Keeping one direction of a positive remainder for a Coulomb-plus-linear potential in three dimensions

(a) A particle in three dimensions has H = −∇² + V with V = 4r − 1/r (ħ²/2m = 1). E₀ is its lowest energy. Compare V with a solvable potential, then improve that bound by the Cauchy–Schwarz inequality.
(b) As in (a), with V = 4r − 2/r.
(c) As in (a), with V = 4r − 16/r.

Bounds are rounded outwards (lower ones down, upper ones up). Percentages come from the rounded numbers as printed.

(a) The ground state has no node, so work among radial states. Here ∇²ψ = ψ″ + 2ψ′/r, with weight r².

With the Coulomb potential V₀ = −8/(3r), H₀ has levels eₙ = −16/(9(n + 1)²). It has φ = e^(−4r/3) at energy e₀ = −16/9 and a gap Δ = 4/3 above it. The remainder P = V − V₀ − 5 is nonnegative,
  r(V − V₀ − 5) = 4r² − 5r + 5/3 = 4(r − 5/8)² + 5/48 ≥ 0
and dropping it gives E₀ ≥ −16/9 + 5 = 29/9.

Keep instead P ≥ |Pφ⟩⟨Pφ|/⟨P⟩ and H₀ ≥ e₀ + Δ(1 − |φ⟩⟨φ|). Their sum exceeds e₀ by at least the lower eigenvalue δ of a 2 × 2 matrix on the span of φ and Pφ, with trace Δ + ⟨P²⟩/⟨P⟩ and determinant Δ⟨P⟩. Averaging over the normalized φ², ⟨rⁿ⁺¹⟩/⟨rⁿ⟩ = 3(n + 3)/8, so ⟨1/r²⟩ = 32/9, ⟨1/r⟩ = 4/3, ⟨r⟩ = 9/8 and ⟨r²⟩ = 27/16. Then
  ⟨P⟩ = ⟨4r − 5 + 5/(3r)⟩ = 9/2 − 5 + 20/9 = 31/18
  ⟨P²⟩ = ⟨16r² − 40r + 115/3 − 50/(3r) + 25/(9r²)⟩ = 27 − 45 + 115/3 − 200/9 + 800/81 = 647/81
  trace = 4/3 + (647/81)/(31/18) = 1666/279 and determinant = 62/27
so E₀ ≥ 29/9 + δ = 29/9 + 833/279 − √((833/279)² − 62/27) > 3.63. From above, φ itself gives E₀ ≤ 29/9 + 31/18 = 89/18 < 4.95.

Take ψ = (1 + 3r)φ with φ = e^(−5r/2), so that ψ′/φ = 1/2 − 15r/2. Averaging over the normalized φ², ⟨rⁿ⁺¹⟩/⟨rⁿ⟩ = (n + 3)/5, so ⟨1/r⟩ = 5/2, ⟨r⟩ = 3/5, ⟨r²⟩ = 12/25 and ⟨r³⟩ = 12/25. Then
  norm = ⟨9r² + 6r + 1⟩ = 108/25 + 18/5 + 1 = 223/25
  kinetic = ⟨225r²/4 − 15r/2 + 1/4⟩ = 27 − 9/2 + 1/4 = 91/4
  potential = ⟨36r³ + 24r² − 5r − 6 − 1/r⟩ = 432/25 + 288/25 − 3 − 6 − 5/2 = 173/10
and E₀ ≤ (91/4 + 173/10)/(223/25) = 4005/892 < 4.49.

So 3.63 ≤ E₀ ≤ 4.49, a gap of 34% of the kinetic energy (2.51). Numerically (uncertified) E₀ ≈ 4.466. On the same scale the lower bounds 3.22 and 3.63 miss it by 50% and 33%, and the upper bounds 4.95 and 4.49 by 19% and 0.96%. The projection recovers 33% of what dropping P lost. Temple's inequality can't use this φ and this gap, because ⟨P⟩ ≥ Δ.

(b) With the Coulomb potential V₀ = −3/r, H₀ has levels eₙ = −9/(4(n + 1)²). It has φ = e^(−3r/2) at energy e₀ = −9/4 and a gap Δ = 27/16 above it. The remainder P = V − V₀ − 4 is nonnegative,
  r(V − V₀ − 4) = 4r² − 4r + 1 = 4(r − 1/2)² ≥ 0
and dropping it gives E₀ ≥ −9/4 + 4 = 7/4.

Averaging over the normalized φ², ⟨rⁿ⁺¹⟩/⟨rⁿ⟩ = (n + 3)/3, so ⟨1/r²⟩ = 9/2, ⟨1/r⟩ = 3/2, ⟨r⟩ = 1 and ⟨r²⟩ = 4/3. Then
  ⟨P⟩ = ⟨4r − 4 + 1/r⟩ = 4 − 4 + 3/2 = 3/2
  ⟨P²⟩ = ⟨16r² − 32r + 24 − 8/r + 1/r²⟩ = 64/3 − 32 + 24 − 12 + 9/2 = 35/6
  trace = 27/16 + (35/6)/(3/2) = 803/144 and determinant = 81/32
so E₀ ≥ 7/4 + δ = 7/4 + 803/288 − √((803/288)² − 81/32) > 2.24. From above, φ itself gives E₀ ≤ 7/4 + 3/2 = 13/4 = 3.25.

Take ψ = (1 + 4r)φ with φ = e^(−3r), so that ψ′/φ = 1 − 12r. Averaging over the normalized φ², ⟨rⁿ⁺¹⟩/⟨rⁿ⟩ = (n + 3)/6, so ⟨1/r⟩ = 3, ⟨r⟩ = 1/2, ⟨r²⟩ = 1/3 and ⟨r³⟩ = 5/18. Then
  norm = ⟨16r² + 8r + 1⟩ = 16/3 + 4 + 1 = 31/3
  kinetic = ⟨144r² − 24r + 1⟩ = 48 − 12 + 1 = 37
  potential = ⟨64r³ + 32r² − 28r − 16 − 2/r⟩ = 160/9 + 32/3 − 14 − 16 − 6 = −68/9
and E₀ ≤ (37 − 68/9)/(31/3) = 265/93 < 2.85.

So 2.24 ≤ E₀ ≤ 2.85, a gap of 18% of the kinetic energy (3.33). Numerically (uncertified) E₀ ≈ 2.806. On the same scale the lower bounds 1.75 and 2.24 miss it by 32% and 17%, and the upper bounds 3.25 and 2.85 by 13% and 1.3%. The projection recovers 46% of what dropping P lost.

(c) With the Coulomb potential V₀ = −16/r, H₀ has levels eₙ = −64/(n + 1)². It has φ = e^(−8r) at energy e₀ = −64 and a gap Δ = 48 above it. The remainder P = V − V₀ is nonnegative,
  V − V₀ = 4r ≥ 0
and dropping it gives E₀ ≥ −64.

Averaging over the normalized φ², ⟨rⁿ⁺¹⟩/⟨rⁿ⟩ = (n + 3)/16, so ⟨r⟩ = 3/16 and ⟨r²⟩ = 3/64. Then
  ⟨P⟩ = ⟨4r⟩ = 3/4
  ⟨P²⟩ = ⟨16r²⟩ = 3/4
  trace = 48 + (3/4)/(3/4) = 49 and determinant = 36
so E₀ ≥ −64 + δ = −64 + 49/2 − √((49/2)² − 36) = −79/2 − √2257/2 > −63.25395. From above, φ itself gives E₀ ≤ −64 + 3/4 = −253/4 = −63.25.

Take ψ = (1 + r/2)φ with φ = e^(−17r/2), so that ψ′/φ = −17r/4 − 8. Averaging over the normalized φ², ⟨rⁿ⁺¹⟩/⟨rⁿ⟩ = (n + 3)/17, so ⟨1/r⟩ = 17/2, ⟨r⟩ = 3/17, ⟨r²⟩ = 12/289 and ⟨r³⟩ = 60/4913. Then
  norm = ⟨r²/4 + r + 1⟩ = 3/289 + 3/17 + 1 = 343/289
  kinetic = ⟨289r²/16 + 68r + 64⟩ = 3/4 + 12 + 64 = 307/4
  potential = ⟨r³ + 4r² − 16 − 16/r⟩ = 60/4913 + 48/289 − 16 − 136 = −745900/4913
and E₀ ≤ (307/4 − 745900/4913)/(343/289) < −63.25282.

So −63.25395 ≤ E₀ ≤ −63.25282, a gap of 0.0017% of the kinetic energy (64.7). Numerically (uncertified) E₀ ≈ −63.252880. On the same scale the lower bounds −64.00000 and −63.25395 miss it by 1.2% and 0.0017%, and the upper bounds −63.25000 and −63.25282 by 0.0045% and under 0.0001%. The projection recovers 99.9% of what dropping P lost.